Three strictly correlated electrons in a row of two Gaussian dots

On a continuous line, the density ρ is a sum of normalized peaks, with weights 2.25 for exp(−0.5x²) and 0.75 for exp(−0.5(x − 3)²). Pairs at distance d repel with w = 1/(d + 1). V is the least mean repulsion of any plan, a joint distribution of the three positions with density ρ.

Bounds on the repulsion are rounded outwards (lower ones down, upper ones up), but the terms of a sum to the nearest. Gaps come from the printed numbers.

Let N(x) be the mean number to the left of x. For falling, convex w, Seidl's plan is optimal (Colombo, De Pascale and Di Marino): draw t uniformly from (0, 1), and put the electrons where N(x) = t, t + 1 and t + 2. It keeps the count in every interval as steady as whole numbers allow. Here the electrons' territories meet at x = −0.14 and 1.16.

To bound its energy, cut t into K equal slices. Since w is convex, a pair's mean repulsion in a slice is at least w at its mean distance (Jensen), and at most the chord of w there, drawn across all distances that the positions' ranges allow (w at the least, if they are unbounded). For K = 5, with the chords from unrounded positions:
t | ranges of the positions | mean positions | repulsion ≥ | ≤
0 to 0.2 | −∞ to −1.35, −0.14 to 0.08, 1.16 to 1.64 | −1.810, −0.029, 1.385 | 0.3596 + 0.2384 + 0.4143 ≥ 1.012 | 1.161
0.2 to 0.4 | −1.35 to −0.92, 0.08 to 0.31, 1.64 to 2.28 | −1.119, 0.194, 1.946 | 0.4323 + 0.2460 + 0.3634 ≥ 1.041 | 1.064
0.4 to 0.6 | −0.92 to −0.62, 0.31 to 0.55, 2.28 to 2.93 | −0.768, 0.427, 2.605 | 0.45558 + 0.22868 + 0.31466 ≥ 0.998 | 1.016
0.6 to 0.8 | −0.62 to −0.37, 0.55 to 0.82, 2.93 to 3.62 | −0.494, 0.683, 3.264 | 0.4593 + 0.2102 + 0.2793 ≥ 0.948 | 0.963
0.8 to 1 | −0.37 to −0.14, 0.82 to 1.16, 3.62 to ∞ | −0.254, 0.987, 4.233 | 0.4462 + 0.1822 + 0.2355 ≥ 0.863 | 0.953

Averaging over the slices, with the last upper bound standing for V in gap/V:
K | V ≥ | V ≤ | gap/V | time
1 | 0.954 | 2.434 | 152% | <0.01 s
2 | 0.967 | 1.282 | 32% | 0.01 s
5 | 0.9724 | 1.0314 | 6.0% | 0.02 s
20 | 0.9750 | 0.9813 | 0.65% | 0.06 s
100 | 0.97531 | 0.97597 | 0.068% | 0.3 s
500 | 0.975345 | 0.975431 | 0.0088% | 1 s

The dual certificate is the Kantorovich potential u, whose slope at x is the leftward force from the other electrons when one is at x. With u(−∞) = 0, uncertified and from unrounded positions:
x | ρ | N(x) | the others | u′ | u
−2.5 | 0.039 | 0.014 | −0.1, 1.2 | 0.133 | 0.512
−2 | 0.12 | 0.051 | −0.1, 1.3 | 0.172 | 0.588
−1.5 | 0.29 | 0.150 | 0.0, 1.5 | 0.219 | 0.685
−1 | 0.54 | 0.357 | 0.3, 2.1 | 0.255 | 0.805
−0.5 | 0.79 | 0.694 | 0.7, 3.2 | 0.256 | 0.934
0 | 0.90 | 1.126 | −1.6, 1.4 | 0.019 | 1.029
0.5 | 0.81 | 1.560 | −0.7, 2.8 | −0.119 | 0.997
1 | 0.58 | 1.910 | −0.2, 4.2 | −0.142 | 0.930
1.5 | 0.39 | 2.150 | −1.5, 0.0 | −0.226 | 0.828
2 | 0.30 | 2.318 | −1.1, 0.2 | −0.189 | 0.724
2.5 | 0.30 | 2.467 | −0.8, 0.4 | −0.157 | 0.638
3 | 0.31 | 2.622 | −0.6, 0.6 | −0.133 | 0.566
3.5 | 0.27 | 2.768 | −0.4, 0.8 | −0.114 | 0.504
4 | 0.18 | 2.881 | −0.3, 1.0 | −0.097 | 0.452
4.5 | 0.097 | 2.950 | −0.2, 1.1 | −0.082 | 0.407
5 | 0.040 | 2.983 | −0.2, 1.1 | −0.069 | 0.369

Moving the peaks, with their shapes fixed (K = 200):
centres | V ≥ | V ≤
0, 1.5 | 1.16588 | 1.16622
0, 2.25 | 1.06324 | 1.06355
0, 4.5 | 0.86170 | 0.86194
0, 6 | 0.79861 | 0.79885